Diffusion coefficient of an exclusion process with longer or concerted jumps

Each site of an infinite chain is empty (0) or holds a particle (1). Strings of adjacent sites change at these rates:
0100 ⇌ 0010: 1 both ways
0101 ⇌ 0011: 2 both ways
1100 ⇌ 1010: 2 both ways
1101 ⇌ 1011: 4 both ways
1010 ⇌ 0101: 1 both ways
110 ⇌ 011: 1 both ways
In equilibrium the sites are independent, and 0, 1 have probabilities 3/4, 1/4. Particles are conserved, so there is no gap: if nothing else is conserved, hydrodynamics predicts that a wave of small wave number k relaxes at the rate Dk². Bound the Green–Kubo coefficient D.

Bounds are rounded outwards (lower ones down, upper ones up). Percentages come from the printed bounds, and the one after “at least” is rounded down.

The density is 1/4, and the particle number's variance per site is χ = 3/16. By the Varadhan–Spohn formula, Dχ is the infimum of ΣPc(d + δG)². The sum is over the forward moves, of probability P, rate c and particle displacement d, and δG is the change in any weighted count G of local patterns. G = 0 gives Dχ ≤ (27/256) + (9/256)(2) + (9/256)(2) + (3/256)(4) + (9/256)(4) + (3/64)(4) = 159/256, so D ≤ 53/16.

Upper bounds. Let N count a pattern, with * for any site. Scaling one count optimally removes b²/A, where b = ΣPc·d·δG and A = ΣPc·δG². For G = N(1*11) − N(11*1), the flux Pc, in units of 1/262144, splits by (d, δG) as (1, −1): 15120, (1, 0): 47100, (1, 1): 10584, (1, 2): 3996, (2, −2): 243, (2, −1): 2484, (2, 0): 12918, (2, 1): 5292, (2, 2): 567. The distinct gains from a pattern of up to 4 sites that contains no 0, alone or less its mirror image:
G | b | A | D ≤
N(1*11) | 81/4096 | 405/4096 | 3.292
N(1*11) − N(11*1) | 81/2048 | 1647/8192 | 3.272

Lower bounds. Take other reversible rates a, of either sign, on the same moves, such that forward minus backward rates in a window equal h(window less its last site) − h(window less its first). Then ΣPa·δG = 0 for every G, and Cauchy–Schwarz gives Dχ ≥ (ΣPad)²/Σ(Pa²/c).
With each rule padded to 4 sites (an odd extra site goes on the right), take a = 2 for 0100→0010, 5 for 0101→0011, 5 for 1100→1010, 4 for 1101→1011, 4 for 1010→0101, 4 for 1100→0110, 4 for 1101→0111. Then h = 2[*1*] + 3[*11] + [1*1] + 7[11*] − 4[111], where brackets test a pattern. So Dχ ≥ (81/64)²/(681/256), and D ≥ 729/227.
With each rule padded to 6 sites (an odd extra site goes on the right), take a = 5 for 001000→000100, 5 for 001001→000101, 5 for 101000→100100, 5 for 101001→100101, 11 for 001010→000110, 14 for 001011→000111, 11 for 101010→100110, 14 for 101011→100111, 11 for 011000→010100, 10 for 011001→010101, 14 for 111000→110100, 13 for 111001→110101, 12 for 011010→010110, 16 for 011011→010111, 15 for 111010→110110, 19 for 111011→110111, 10 for 010100→001010, 9 for 010101→001011, 10 for 110100→101010, 9 for 110101→101011, 11 for 011000→001100, 12 for 011001→001101, 10 for 011010→001110, 10 for 011011→001111, 10 for 111000→101100, 11 for 111001→101101, 8 for 111010→101110, 8 for 111011→101111. Then h = 5[**1**] + 6[**11*] + 3[**111] + 4[*1*1*] − 4[*1*11] + 17[*11**] + [*11*1] − 8[*111*] + [1*11*] + [1*111] − 3[11*1*] + 2[111**] − [111*1]. So Dχ ≥ (51/16)²/(34203/2048), and D ≥ 3.244.

Optimizing over all patterns, or all such rates, within a window:
sites | independent choices of a | D ≥ | D ≤ | seconds
2 | – | – | 3.313 | <0.01
3 | – | – | 3.313 | <0.01
4 | 4 | 3.215 | 3.2711 | 0.01
5 | – | – | 3.2689 | 0.09
6 | 11 | 3.247 | 3.26846 | 0.09
7 | – | – | 3.26834 | 0.4
8 | 37 | 3.2647 | 3.26831 | 2
10 | 139 | 3.26779 | – | 2

So 3.26779 ≤ D ≤ 3.26831, a width of 0.016% of the upper bound. The uncorrelated estimate G = 0 is too high by at least 1.3%. With the same rates at other densities (a on 8 sites, G on 7):
density | bound from G = 0 | D ≥ | D ≤
1/28 | 1.354 | 1.351 | 1.352
1/10 | 1.970 | 1.959 | 1.961
1/2 | 5.250 | 5.154 | 5.166
3/4 | 6.813 | 6.753 | 6.762